Solvable potentials from below for a well between two plateaus

(a) A particle on the line has H = −d²/dx² + V with V = 12 tanh⁴x − tanh³x (ħ²/2m = 1). E₀ < E₁ < … are its levels. Bound the first levels from below, each by its own solvable potential, and enclose the spacing E₁ − E₀.
(b) As in (a), with V = 12 tanh⁴x − 4 tanh³x.

Bounds are rounded outwards (lower ones down, upper ones up). Percentages and bounds on E₁ − E₀ come from the rounded numbers as printed.

(a) Put t = tanh x ∈ (−1, 1), so that t′ = 1 − t² and V = 12t⁴ − t³, which tends to 13 on the left and 11 on the right.

By the min–max principle, V ≥ V₀ + C everywhere puts each level at least C above the matching level of V₀. The best V₀ can differ for each n.

Level n = 0. The Rosen–Morse potential V₀ = 6t² − t/5 has levels eₙ = 6 − (2 − n)² − (1/100)/(2 − n)² while 2 − n > √10/10, and a continuum from 29/5. Since
  V − V₀ + 5/6 = 12t⁴ − t³ − 6t² + t/5 + 5/6 = 12(t² − t/24 − 1/4)² + (1 − t)(t/48 + 17/240) + 1/80 ≥ 0
min–max gives E₀ ≥ 799/400 − 5/6 = 1397/1200.

Level n = 1. The Rosen–Morse potential V₀ = 12t² − t/2 has levels eₙ = 12 − (3 − n)² − (1/16)/(3 − n)² while 3 − n > 1/2, and a continuum from 23/2. Since
  V − V₀ + 121/40 = 12t⁴ − t³ − 12t² + t/2 + 121/40 = 12(t² − t/24 − 1/2)² + (1/48)(t + 1)(1 − t) + 1/240 ≥ 0
min–max gives E₁ ≥ 511/64 − 121/40 = 1587/320.

Level n = 2. The Rosen–Morse potential V₀ = 130t²/9 − 5t/9 has levels eₙ = 130/9 − (10/3 − n)² − (25/324)/(10/3 − n)² while 10/3 − n > √10/6, and a continuum from 125/9. Since
  V − V₀ + 71/16 = 12t⁴ − t³ − 130t²/9 + 5t/9 + 71/16 = 12(t² − t/24 − 3/5)² + (1 − t)(47t/720 + 79/720) + 7/900 ≥ 0
min–max gives E₂ ≥ 7271/576 − 71/16 = 4715/576.

Upper bounds. The eigenvalues of H on any two-dimensional subspace, its Ritz values, lie above E₀ and E₁ in turn. Take φ = e^(x/5) sech²x and the orthogonal χ = (t − 1/10)φ. Matrix elements are taken as (g, Hh) = ∫(g′h′ + Vgh). Averaging over the normalized φ², (n + 4)⟨tⁿ⁺¹⟩ = n⟨tⁿ⁻¹⟩ + (2/5)⟨tⁿ⟩, so ⟨t⟩ = 1/10, ⟨t²⟩ = 26/125, ⟨t³⟩ = 59/1250, ⟨t⁴⟩ = 287/3125, ⟨t⁵⟩ = 881/31250 and ⟨t⁶⟩ = 4084/78125. Then
  (φ, Hφ) = ⟨12t⁴ − t³ + 4t² − 4t/5 + 1/25⟩ = 3444/3125 − 59/1250 + 104/125 − 2/25 + 1/25 = 11543/6250
  (φ, Hχ) = ⟨12t⁵ − 11t⁴/5 + 61t³/10 − 7t²/5 − 47t/25 + 49/250⟩ = 5286/15625 − 3157/15625 + 3599/12500 − 182/625 − 47/250 + 49/250 = 8811/62500
  (χ, Hχ) = ⟨12t⁶ − 17t⁵/5 + 233t⁴/25 − 241t³/100 − 143t²/25 + 98t/125 + 2401/2500⟩ = 49008/78125 − 14977/156250 + 66871/78125 − 14219/125000 − 3718/3125 + 49/625 + 2401/2500 = 701679/625000
  ‖χ‖² = ⟨t² − t/5 + 1/100⟩ = 26/125 − 1/50 + 1/100 = 99/500
The Ritz values solve (E − 11543/6250)(E − 21263/3750) = 784179/7812500, so E₀ ≤ 35236/9375 − √((35843/18750)² + 784179/7812500) < 1.83 and E₁ ≤ 35236/9375 + √((35843/18750)² + 784179/7812500) < 5.70.

So 1.16 ≤ E₀ ≤ 1.83 and 4.95 ≤ E₁ ≤ 5.70, which gives 3.12 ≤ E₁ − E₀ ≤ 4.54. Numerically (not certified) the levels are 1.764, 5.657 and 9.199, so the lower bounds 1.16, 4.95 and 8.18 miss by 16%, 18% and 26% of the first spacing.

(b) Put t = tanh x ∈ (−1, 1), so that t′ = 1 − t² and V = 12t⁴ − 4t³, which tends to 16 on the left and 8 on the right.

Level n = 0. The Rosen–Morse potential V₀ = 40t²/9 − 5t/6 has levels eₙ = 40/9 − (5/3 − n)² − (25/144)/(5/3 − n)² while 5/3 − n > √15/6, and a continuum from 65/18. Since
  V − V₀ + 1/2 = 12t⁴ − 4t³ − 40t²/9 + 5t/6 + 1/2 = 12(t² − t/6 − 1/5)² + (1/45)(t + 3/4)² + 3/400 ≥ 0
min–max gives E₀ ≥ 77/48 − 1/2 = 53/48.

Level n = 1. The Rosen–Morse potential V₀ = 165t²/16 − 33t/20 has levels eₙ = 165/16 − (11/4 − n)² − (1089/1600)/(11/4 − n)² while 11/4 − n > √330/20, and a continuum from 693/80. Since
  V − V₀ + 5/2 = 12t⁴ − 4t³ − 165t²/16 + 33t/20 + 5/2 = 12(t² − t/6 − 9/20)² + (37/240)(t − 18/37)² + 31/925 ≥ 0
min–max gives E₁ ≥ 8609/1225 − 5/2 = 11093/2450.

Level n = 2. The Rosen–Morse potential V₀ = 63t²/4 − 21t/8 has levels eₙ = 63/4 − (7/2 − n)² − (441/256)/(7/2 − n)² while 7/2 − n > √21/4, and a continuum from 105/8. Since
  V − V₀ + 11/2 = 12t⁴ − 4t³ − 63t²/4 + 21t/8 + 11/2 = 12(t² − t/6 − 2/3)² + (1 − t)(t/12 + 1/8) + 1/24 ≥ 0
min–max gives E₂ ≥ 815/64 − 11/2 = 463/64.

Upper bounds. Take φ = e^(x/2) sech²x and the orthogonal χ = (t − 1/4)φ. Averaging over the normalized φ², (n + 4)⟨tⁿ⁺¹⟩ = n⟨tⁿ⁻¹⟩ + ⟨tⁿ⟩, so ⟨t⟩ = 1/4, ⟨t²⟩ = 1/4, ⟨t³⟩ = 1/8, ⟨t⁴⟩ = 1/8, ⟨t⁵⟩ = 5/64 and ⟨t⁶⟩ = 5/64. Then
  (φ, Hφ) = ⟨12t⁴ − 4t³ + 4t² − 2t + 1/4⟩ = 3/2 − 1/2 + 1 − 1/2 + 1/4 = 7/4
  (φ, Hχ) = ⟨12t⁵ − 7t⁴ + 7t³ − 7t²/2 − 5t/4 + 7/16⟩ = 15/16 − 7/8 + 7/8 − 7/8 − 5/16 + 7/16 = 3/16
  (χ, Hχ) = ⟨12t⁶ − 10t⁵ + 47t⁴/4 − 25t³/4 − 17t²/4 + 7t/4 + 49/64⟩ = 15/16 − 25/32 + 47/32 − 25/32 − 17/16 + 7/16 + 49/64 = 63/64
  ‖χ‖² = ⟨t² − t/2 + 1/16⟩ = 1/4 − 1/8 + 1/16 = 3/16
The Ritz values solve (E − 7/4)(E − 21/4) = 3/16, so E₀ ≤ 7/2 − √((7/4)² + 3/16) = 7/2 − √13/2 < 1.70 and E₁ ≤ 7/2 + √((7/4)² + 3/16) = 7/2 + √13/2 < 5.31.

So 1.10 ≤ E₀ ≤ 1.70 and 4.52 ≤ E₁ ≤ 5.31, which gives 2.82 ≤ E₁ − E₀ ≤ 4.21. Numerically (not certified) the levels are 1.646, 5.258 and 7.900, so the lower bounds 1.10, 4.52 and 7.23 miss by 15%, 20% and 19% of the first spacing.